The vorticity at which a superconducting ring nucleates in a uniform field

The linearized Ginzburg–Landau operator H = (−i∇ − A)² + 4r² acts on the continuum ring 2/3 < r < 1, with ∂ψ/∂r = 0 at r = 2/3 and ∂ψ/∂r = 0 at r = 1. The field is B = 14, in the hole too, so A_φ = 7r. Which angular factor e^(imφ) has the lowest level E, and what is E?

Bounds are rounded outwards (lower ones down, upper ones up). Gaps come from the printed numbers.

The enclosed flux is Φ = 7r² quanta, and sector m has the potential (m − Φ)²/r² + 4r². Since 28/9 ≤ Φ ≤ 7, any m < 3 or m > 7 has a higher potential everywhere than the nearer of those two, and can't be lowest. Put r = 2/3 + (1/3)x and call the radial function f(x). For f > 0 obeying the boundary conditions, a sector's lowest level lies within the range of Hf/f (Barta). When its numerator and denominator are expanded in x^j(1 − x)^(n − j), with n the larger degree, Hf/f is a weighted mean of the ratios of their coefficients. Numerical solutions suggest separating the sectors at 5.2.

m = 5: Hf = [−(324 + 324x + 81x²)f″ − (162 + 81x)f′ + (353 − 824x + 642x² + 424x³ + 53x⁴)f]/(36 + 36x + 9x²), with f′(1) = 0 and f′(0) = 0.
  f = 11 + 3x² − 7x³ + 5x⁴ − x⁵, f′ = 6x − 21x² + 20x³ − 5x⁴,
  Hf/f = (1939 + 1628x + 4719x² − 11376x³ + 10852x⁴ − 5670x⁵ + 1225x⁶ + 1107x⁷ − 159x⁸ − 53x⁹)/(396 + 396x + 207x² − 144x³ − 45x⁴ + 81x⁵ + 9x⁶ − 9x⁷).
The ratios are 1939/396 ≈ 4.90, 19079/3960 ≈ 4.82, 87547/17631 ≈ 4.97, 230117/45657 ≈ 5.04, 377177/75510 ≈ 5.00, 401389/82557 ≈ 4.86, 278754/59688 ≈ 4.67, 123129/27585 ≈ 4.46, 32562/7425 ≈ 4.39, 4212/891 ≈ 4.73, all below 5.2.

m = 3: Hf = [−(324 + 324x + 81x²)f″ − (162 + 81x)f′ + (65 + 184x + 894x² + 424x³ + 53x⁴)f]/(36 + 36x + 9x²).
  f = 5 − 3x² + 2x³, f′ = −6x + 6x²,
  Hf/f = (2269 − 52x + 387x² + 240x³ − 2049x⁴ + 516x⁵ + 689x⁶ + 106x⁷)/(180 + 180x − 63x² − 36x³ + 45x⁴ + 18x⁵).
The ratios are 2269/180 ≈ 12.61, 15831/1440 ≈ 10.99, 47724/4797 ≈ 9.95, 80810/8649 ≈ 9.34, 81156/9171 ≈ 8.85, 46548/5787 ≈ 8.04, 14040/2052 ≈ 6.84, 2106/324 ≈ 6.50, all above 5.2.

m = 4: Hf = [−(324 + 324x + 81x²)f″ − (162 + 81x)f′ + (128 − 320x + 768x² + 424x³ + 53x⁴)f]/(36 + 36x + 9x²).
  f = 34 − 4x² − 5x³ + 7x⁴ − x⁵, f′ = −8x − 15x² + 28x³ − 5x⁴,
  Hf/f = (6944 + 2728x + 11830x² − 6571x³ − 556x⁴ − 5879x⁵ + 3364x⁶ + 1935x⁷ − 53x⁸ − 53x⁹)/(1224 + 1224x + 162x² − 324x³ + 36x⁴ + 171x⁵ + 27x⁶ − 9x⁷).
The ratios are 6944/1224 ≈ 5.67, 65224/12240 ≈ 5.33, 283638/54018 ≈ 5.25, 735919/137898 ≈ 5.34, 1236160/224262 ≈ 5.51, 1372730/241065 ≈ 5.69, 992982/171621 ≈ 5.79, 447426/78336 ≈ 5.71, 115317/20925 ≈ 5.51, 13689/2511 ≈ 5.45, all above 5.2.

m = 6: Hf = [−(324 + 324x + 81x²)f″ − (162 + 81x)f′ + (740 − 1328x + 516x² + 424x³ + 53x⁴)f]/(36 + 36x + 9x²).
  f = 7 + 5x² − 6x³ + 2x⁴, f′ = 10x − 18x² + 8x³,
  Hf/f = (1940 − 2492x + 12496x² − 12810x³ + 9807x⁴ − 3632x⁵ − 1247x⁶ + 530x⁷ + 106x⁸)/(252 + 252x + 243x² − 36x³ − 99x⁴ + 18x⁵ + 18x⁶).
The ratios are 1940/252 ≈ 7.70, 13028/2268 ≈ 5.74, 49372/9063 ≈ 5.45, 118474/20826 ≈ 5.69, 181777/29826 ≈ 6.09, 178836/27054 ≈ 6.61, 108027/15111 ≈ 7.15, 35370/4752 ≈ 7.44, 4698/648 ≈ 7.25, all above 5.2.

m = 7: Hf = [−(324 + 324x + 81x²)f″ − (162 + 81x)f′ + (1289 − 1832x + 390x² + 424x³ + 53x⁴)f]/(36 + 36x + 9x²).
  f = 3 + 3x² − 2x³, f′ = 6x − 6x²,
  Hf/f = (1923 − 4524x + 8925x² − 5344x³ + 4993x⁴ + 492x⁵ − 689x⁶ − 106x⁷)/(108 + 108x + 135x² + 36x³ − 45x⁴ − 18x⁵).
The ratios are 1923/108 ≈ 17.81, 8937/864 ≈ 10.34, 22164/3051 ≈ 7.26, 38726/6111 ≈ 6.34, 49692/7389 ≈ 6.73, 45180/5301 ≈ 8.52, 24840/2052 ≈ 12.11, 5670/324 ≈ 17.50, all above 5.2.

So the ground state has m = 5. Polynomials fitted to flatten Hf/f about the numerical energies, checked exactly, for it and for m = 4, which lies about 0.768 higher:
degree | E ≥ | E ≤ | m = 4 level ≥ | ≤ | E's gap/splitting | seconds
3 | 2.7 | 9.3 | 4.3 | 8.4 | 8.6 | 0.008
4 | 4.31 | 5.23 | 5.20 | 5.88 | 1.2 | 0.01
6 | 4.750 | 4.773 | 5.5252 | 5.5342 | 0.030 | 0.01
8 | 4.7605 | 4.7620 | 5.52943 | 5.52988 | 0.0020 | 0.03
11 | 4.7612627 | 4.7612683 | 5.5296532 | 5.5296546 | 7.3e-6 | 0.03

The candidate sectors' lowest levels are about 9.093 (m = 3), 5.5297 (m = 4), 4.7613 (m = 5), 6.657 (m = 6) and 11.072 (m = 7). The commutator bound H ≥ B + 4r² would claim 142/9, which is false here: it omits a boundary term.

The lowest sector as B is scaled:
factor | m | lower | upper
0.3 | 1 | 3.3224 | 3.3225
0.55 | 3 | 3.6299 | 3.6300
0.85 | 4 | 4.2008 | 4.2009
1 | 5 | 4.7612 | 4.7613
1.1 | 5 | 5.1651 | 5.1652